The saturation field of the Hubbard model on the diamond lattice

Spin-½ electrons move on an infinite three-dimensional lattice with sites A and B in each cell. Each cell's bonds, with the far end's cell offset in brackets, are A–B, B–A(1,0,0), B–A(0,1,0), B–A(0,0,1). Each site has four bonds.

  H = −Σ_bonds t T_ij + Σ_sites (U/2) q_i²,

with T_ij = Σ_σ (c†_iσ c_jσ + h.c.) and q_i = n_i − 1. Here t = 1 and U = 4. There is n = 1 electron per site. A field adds −ω times the total Sᶻ. What is the least ω = ω_c at which the state with all spins up is a ground state?

Bounds are rounded outwards (lower ones down, upper ones up), and Lanczos's values of Δ up. Percentages come from the printed bounds.

A lower bound on ω_c. The polarized state cannot hop, and is an eigenstate of H with energy 0 per site. If one flipped spin changes H by Δ, a dilute gas of them wins for ω < −Δ. Apply S⁻_A − S⁻_B, summed over the cells R with phase exp(ik·R) at k = (0, 0, 0). Lanczos's recursion from this state has the diagonal elements 0, 4, 4, 4, 4 and squared couplings 16, 12, 20, 13.6. Two vectors give Δ = 2 − √(4 + 16) ≤ −2.4721, and further ones −3.0158, −3.3558 and −3.5232.
A larger basis has every configuration, up to translation, that H reaches in a few steps from a flip within one site. With 82 of them, the lowest Δ is about −3.356 at k = (0, 0, 0), −3.062 at (0, 0, π/2), −2.602 at (0, 0, π), −2.950 at (0, π/2, π/2), −1.894 at (0, π, π), −2.869 at (2π/3, 2π/3, 2π/3) and −1.888 at (π, π/2, −π/2). At k = (0, 0, 0) the proved bounds are:
steps | configurations | ω_c is at least
1 | 10 | 2.4721
2 | 34 | 3.0158
3 | 82 | 3.3558
4 | 166 | 3.5268
6 | 478 | 3.7207
7 | 726 | 3.7769
The flip can also fall apart. A hole at k = (0, 0, 0) changes H by at most −2.0000, and a distant down electron at k = (0, 0, 0) by at most −2.0000, so ω_c ≥ 4, which is better.

An upper bound. Spread the terms of one cell of H − ωSᶻ over equivalent places in a cluster operator h. The whole is then a positive sum of symmetric copies of h, so if all spins up is lowest in each, it is an exact ground state. The table has the least ω for which this was proved, with each type of term's total shared equally and with the shares optimized. All sites are equivalent. Sites are named by position, so B100 is site B of cell (1,0,0).
row | sites | bonds | equal weights | optimized | excess over 4 | seconds
(a) | A000 B000 | 1 | 6.247 | 6.247 | 56% | <0.1
(b) | A000 B000 A001 | 2 | 6.308 | 5.657 | 41% | 0.1
(c) | A000 B000 A001 A010 | 3 | 6.882 | 5.334 | 33% | 0.1
(d) | A000 B000 A001 A010 A100 | 4 | 7.540 | 5.124 | 28% | 0.2
(e) | B000 A001 B001 A010 B010 A011 | 6 | 5.114 | 5.114 | 28% | 0.4
(f) | A000 B000 A001 B001 A010 A100 | 5 | 7.384 | 4.997 | 25% | 0.7
(g) | A001 B001 B010 A011 B100 A101 A110 | 7 | 5.496 | 4.971 | 24% | 3
(h) | A001 B001 A002 B010 A011 B011 A101 | 6 | 7.451 | 4.906 | 23% | 3

Row (a), with sites numbered from 1 as listed, has bonds 12. At ω = 6.25, take
  h = −4 T_12 + 4(q_1² + q_2²)/2 − 12.5(Sᶻ_1 + Sᶻ_2)/2.
All spins up has −6.25. With Sᶻ lower by ½, 1, 3/2, … the lowest levels exceed that by about 1.13, 0.004, 7.38, 12.50. So ω_c ≤ 6.25. The table's 6.247 has a separate certificate, not shown, with less rounded coefficients.

Row (b) has bonds 12 23. At ω = 5.66, take
  h = −4(T_12 + T_23)/2 + 1.172(q_1² + q_3²)/2 + 2.828 q_2² − 5.661(Sᶻ_1 + Sᶻ_3)/2 − 5.659 Sᶻ_2.
All spins up has −5.66. The levels exceed that by about 0.46, 0.002, 1.65, 2.65, 8.05, 11.32. So ω_c ≤ 5.66. The table's 5.657 has a separate certificate.

Row (d) has bonds 12 23 24 25. At ω = 5.13, take
  h = −4(T_12 + T_23 + T_24 + T_25)/4 + 1.438(q_1² + q_3² + q_4² + q_5²)/4 + 2.562 q_2² − 5.134(Sᶻ_1 + Sᶻ_3 + Sᶻ_4 + Sᶻ_5)/4 − 5.126 Sᶻ_2.
All spins up has −5.13. The levels exceed that by about 0.19, 0.003, 0.83, 1.17, 2.01, 2.36, 3.24, 3.56, 8.11, 10.26. So ω_c ≤ 5.13. The table's 5.124 has a separate certificate.

Row (f) has bonds 12 23 25 26 34. At ω = 5, take
  h = −2.656(T_12 + T_25 + T_26)/3 − 1.14 T_23 − 0.204 T_34 + 1.07(q_1² + q_5² + q_6²)/3 + 2.37 q_2² + 0.644 q_3² − 0.084 q_4² − 3.302(Sᶻ_1 + Sᶻ_5 + Sᶻ_6)/3 − 4.735 Sᶻ_2 − 1.699 Sᶻ_3 − 0.264 Sᶻ_4.
All spins up has −5. The levels exceed that by about 0.001, 0.001, 0.06, 0.25, 0.97, 1.26, 2.01, 2.28, 3.31, 3.73, 7.98, 10.00. So ω_c ≤ 5. The table's 4.997 has a separate certificate.

Row (h) is best, and equal weights reach only 5.114. Result: 4 ≤ ω_c ≤ 4.906. So no larger complex can lie more than 0.906 per flip below the best of the trial states. The upper bound comes from row (h), by a separate certificate that is not shown.